Lower bounds from spin-reflection positivity for the phenalenyl radical in the Pariser–Parr–Pople model

The molecule is C₁₃H₉, with the SMILES [CH]1C=Cc2cccc3cccc1c23. Its 13 carbons, numbered in that order, have one π orbital each, and the 15 bonds are 1–2–…–13, 1–12, 4–13 and 8–13. The Hamiltonian is H = −t Σ hᵢⱼ + U Σ nᵢ↑nᵢ↓ + Σ Vᵢⱼ(nᵢ − 1)(nⱼ − 1), where hᵢⱼ = Σσ (c†ᵢσ cⱼσ + h.c.) hops along a bond. Here t = 2.4 eV and U = 11.26 eV. The geometry is idealized as flat, with bonds of 1.4 Å and regular rings. The last sum has each pair of atoms once. At r Å apart, Vᵢⱼ is Ohno's form U/√(1 + (Ur/14.4)²) rounded to 0.01 eV, which at the shortest distances gives 7.59 eV at 1.40 Å, 5.25 eV at 2.425 Å and 4.68 eV at 2.80 Å.

E(M) is the lowest energy of this finite lattice model with 13 π electrons and Sᶻ = M, that is, with total spin at least M. We certify these energies and the spin gap.

Bounds are rounded outwards (lower ones down, upper ones up), unless marked ≈. Differences and percentages come from the printed numbers, and errors marked < are rounded up.

Atoms 1, 3, 5, 7, 9, 11 and 13 form one sublattice, against six in the other, and we start from half the difference, M = 1/2. Exchange particles and holes for the down spins, with a sign on one sublattice. A state becomes a 1716×1716 matrix W, indexed by the occupations a of seven up electrons and b of seven down holes. H acts as L(W) = TW + WT + D∘W, where T is the spinless hopping, ∘ multiplies entries, and D(a, b) = ½Σᵢⱼ Vᵢⱼ(aᵢ − bᵢ)(aⱼ − bⱼ) with Vᵢᵢ = 11.26 eV. Moving one electron from atom 1 to 2 costs D = 11.26 − 7.59 = 3.67 eV. The matrix V has no eigenvalue below 1.52 eV, so the cross term −a·Vb is minus a Gram matrix.

Replacing a Hermitian W by |W| can't raise that term and changes no other, so some lowest state has W₀ ⪰ 0 (Lieb). If W ≻ 0 and L(W) ⪰ eW, then E(1/2) tr(W₀W) = tr(W₀L(W)) ≥ e tr(W₀W). This matrix form of Barta's bound needs only 1716×1716 factorizations for 2,944,656 amplitudes. The Hückel levels are ±5.879, ±4.157 (twice), ±2.400 (three times) and 0 eV. W = 1 has L(W) = 2T, so the lowest seven give e ≈ 2×(−21.393) = −42.786 eV. The best determinant found gives −29.60819 eV and a converged Lanczos vector −31.25940 eV. Errors below are measured from the latter, as shares of the correlation energy between the two, 1.65121 eV.

The matrix exp(−βT) is a projected spin-density-wave state, and multiplying its entries by exp(−gD), a Jastrow factor, keeps it positive (β and g are in 1/eV). With tr W² = 1 and δ = 10⁻⁷ added to the diagonal, the largest e and the Rayleigh quotient bracket E(1/2) (a dash is below −100):

β | g = 0 | g = 0.05 | g = 0.07
0.5 | [–, −29.8] | [−35.5, −30.29] | [−32.4, −30.1]
1 | [–, −29.5] | [−65, −30.96] | [−50, −31.14]
3 | [–, −29.2] | [–, −30.80] | [–, −31.03]

The best lower bound here, at β = 0.5 and g = 0.07, errs by 69%, and the best upper bound, at β = 1 and g = 0.07, by 7.2%. The latter state's own lower bound is worse than that of W = 1. Lanczos vectors grown from W = 1 needn't be positive, so δ is tuned for their lower bounds.

steps | least eigenvalue of W | δ | E(1/2) ≥ | error | E(1/2) ≤ | error
8 | −0.01 | 0.1 | −33.06 | 109% | −30.182 | 65%
16 | −6×10⁻⁴ | 0.01 | −33.31 | 124% | −31.2548 | 0.28%
32 | −2×10⁻⁶ | 10⁻⁵ | −31.2662 | 0.41% | −31.25940 | <0.0007%

After 80 Lanczos steps, W's eigenvalues begin 0.935, 0.151, 0.151, 0.103 and 0.103, and 18 of the 1716 are below 10⁻⁷. With δ = 10⁻⁹ it proves −31.25941 ≤ E(1/2) ≤ −31.25940 eV, in 52 s. Other sectors go the same way.

M | size of W | free electrons | E(M) ≥ | E(M) ≤ | E(M) − E(M − 1)
1/2 | 1716 | −42.786 | −31.2595 | −31.2594 | –
3/2 | 1287 | −37.986 | −27.6873 | −27.6872 | [3.5721, 3.5723]
5/2 | 715 | −33.186 | −23.7426 | −23.7425 | [3.9446, 3.9448]
7/2 | 286 | −28.386 | −19.4498 | −19.4497 | [4.2927, 4.2929]
9/2 | 78 | −20.072 | −13.8307 | −13.8306 | [5.6190, 5.6192]
11/2 | 13 | −11.758 | −7.8374 | −7.8373 | [5.9932, 5.9934]
13/2 | 1 | 0.000 | 0.0000 | 0.0000 | [7.8373, 7.8374]

So the ground state is a doublet, and the lowest state of higher spin is 3.5721 to 3.5723 eV above it, against 4.800 eV for free electrons.